Closed-form bounds for 2,6-naphthoquinodimethane in the Hubbard model

The molecule is C₁₂H₁₀, with the SMILES C=C1C=CC2=CC(=C)C=CC2=C1. Its 12 carbons, numbered in that order, have one π orbital each, and the 13 bonds are 1–2–…–8, 9–10–11–12, 2–12, 5–11 and 7–9. The Hamiltonian is H = −t Σ hᵢⱼ + U Σ nᵢ↑nᵢ↓, where hᵢⱼ = Σσ (c†ᵢσ cⱼσ + h.c.) hops along a bond. Here t = 1 and U = 2.4, so energies are in units of t.

We bracket E₀, the lowest energy of this finite lattice model with 12 π electrons, from the bond graph and its spectrum. Working figures are rounded, while bounds come from interval arithmetic.

Bounds are rounded outwards (lower ones down, upper ones up), and working figures to the nearest. Gaps and percentages come from the printed bounds.

The graph is bipartite, with the six atoms 1, 3, 5, 7, 10 and 12 on one sublattice and six on the other, so by Lieb's theorem the ground state has spin 0. Its adjacency matrix A has no zero eigenvalues, and the eigenvalues are ±x, where y = x² solves y⁶ − 13y⁵ + 60y⁴ − 122y³ + 108y² − 32y + 1 = 0. So x = 2.35805, 1.85232, 1.32857, 1.31089, 0.69979 and 0.18785. Dropping the repulsion gives E₀ ≥ −2Σx ≥ −15.475.

At half filling the repulsion equals 1.2Σ(nᵢ − 1)². Give each atom all of its repulsion and half of each hop. Its d neighbours act as one orbital with hopping √d/2, so that star's lowest energy is 0.6 − √(0.36 + d). With two of degree 1, six of degree 2 and four of degree 3, E₀ ≥ −2×0.5662 − 6×0.9363 − 4×1.2331 = −11.6826.

Langer and Mattis's bound splits H − 7.2 by spin, into two copies of Tσ + 0.6Σsᵢ(nᵢσ − ½), where Tσ is one spin's hopping and sᵢ = 2nᵢ,−σ − 1 = ±1 is conserved. With s the diagonal matrix of those signs, each is at least −½tr√(A² + 0.36 − 0.6(As + sA)). Changing sign on one sublattice reverses only the last term, so by concavity it can be dropped:
E₀ ≥ 7.2 − tr√(A² + 0.36) ≈ 7.2 − 2(2.4332 + 1.9471 + 1.4578 + 1.4417 + 0.9218 + 0.6287) = −10.4606, and the certified bound is E₀ ≥ −10.461.

Counting closed walks avoids the eigenvalues. From tr A² = 26, Jensen's inequality gives E₀ ≥ 7.2 − 12√(13/6 + 0.36) ≥ −11.875. The graph has 13 bonds, 18 two-bond paths, 22 three-bond paths, four three-armed stars and two 6-cycles, so tr A⁴ = 2×13 + 4×18 = 98 and tr A⁶ = 2×13 + 12×18 + 6×22 + 12×4 + 12×2 = 446. The Gauss rule with these moments of y = x² has nodes at the roots of 125y² − 701y + 498, 0.835 and 4.773, with weights 7.942 and 4.058. It can only overestimate √(y + 0.36), whose fourth derivative is negative, so E₀ ≥ −10.676, which recovers 85% of the 1.414 that Jensen lost.

For upper bounds, let the two spins fill the negative levels of −A with opposite staggered potentials ±Δ. At Δ = 0.6, with ω = √(x² + Δ²), each eigenvalue ±x contributes −x²/ω to the hopping energy and Δ/ω to the total staggered moment.

x | eigenvalues | ω | x²/ω | Δ/ω
2.35805 | 2 | 2.433 | 2.285 | 0.247
1.85232 | 2 | 1.947 | 1.762 | 0.308
1.32857 | 2 | 1.458 | 1.211 | 0.412
1.31089 | 2 | 1.442 | 1.192 | 0.416
0.69979 | 2 | 0.922 | 0.531 | 0.651
0.18785 | 2 | 0.629 | 0.056 | 0.954

The hopping energy is −14.074, and the moment per atom is m = 0.4980. Each atom's double occupancy is (1 − mᵢ²)/4, and uneven moments only lower the total, so this spin-density wave's repulsion is at most 7.2(1 − m²) ≈ 5.414, and E₀ ≤ −8.660. A self-consistent unrestricted determinant reaches −8.789, with |n↑ − n↓| = 0.77 (1, 8), 0.50 (6, 12), 0.43 (3, 9), 0.42 (4, 10), 0.33 (2, 7) and 0.30 (5, 11) on the atoms in brackets.

The free determinant Φ can also be mixed with Σ(nᵢ↑ − ½)(nᵢ↓ − ½)Φ. Φ's bond orders pᵢⱼ = (sign A)ᵢⱼ are 0.721 (1–2), 0.455 (2–3), 0.497 (2–12), 0.805 (3–4), 0.479 (4–5), 0.688 (5–6) and 0.447 (5–11) up to symmetry. Before rounding, they have Σp⁴ = 2.2940 over all pairs and Σp³ = 3.1870 over bonds. By Wick's theorem the new state has norm² v = (12 + 2×2.2940)/16 = 1.0368, and lies (15.4749 + 2×3.1870)/(4v) = 5.2683 above Φ. This two-state mixture has about −8.2749 + 2.63415 − √(2.63415² + 5.76v), and gives E₀ ≤ −9.233.

With the two-state mixture, −10.461 ≤ E₀ ≤ −9.233, a gap of 13% of that state's binding energy from separate atoms. Redoing the closed-form constructions at other U, with Δ retuned (to 0, the free determinant, for U ≤ 1), gives:

U | E₀ ≥ | ≤ spin-density wave | ≤ two-state mixture | gap to the best of these
0.5 | −14.112 | −13.974 | −14.023 | 0.63%
1 | −12.966 | −12.474 | −12.664 | 2.4%
2 | −11.092 | −9.625 | −10.170 | 9.1%
4 | −8.432 | −5.933 | −5.691 | 42%
8 | −5.477 | −3.171 | 2.599 | 73%
16 | −3.082 | −1.614 | 18.657 | 91%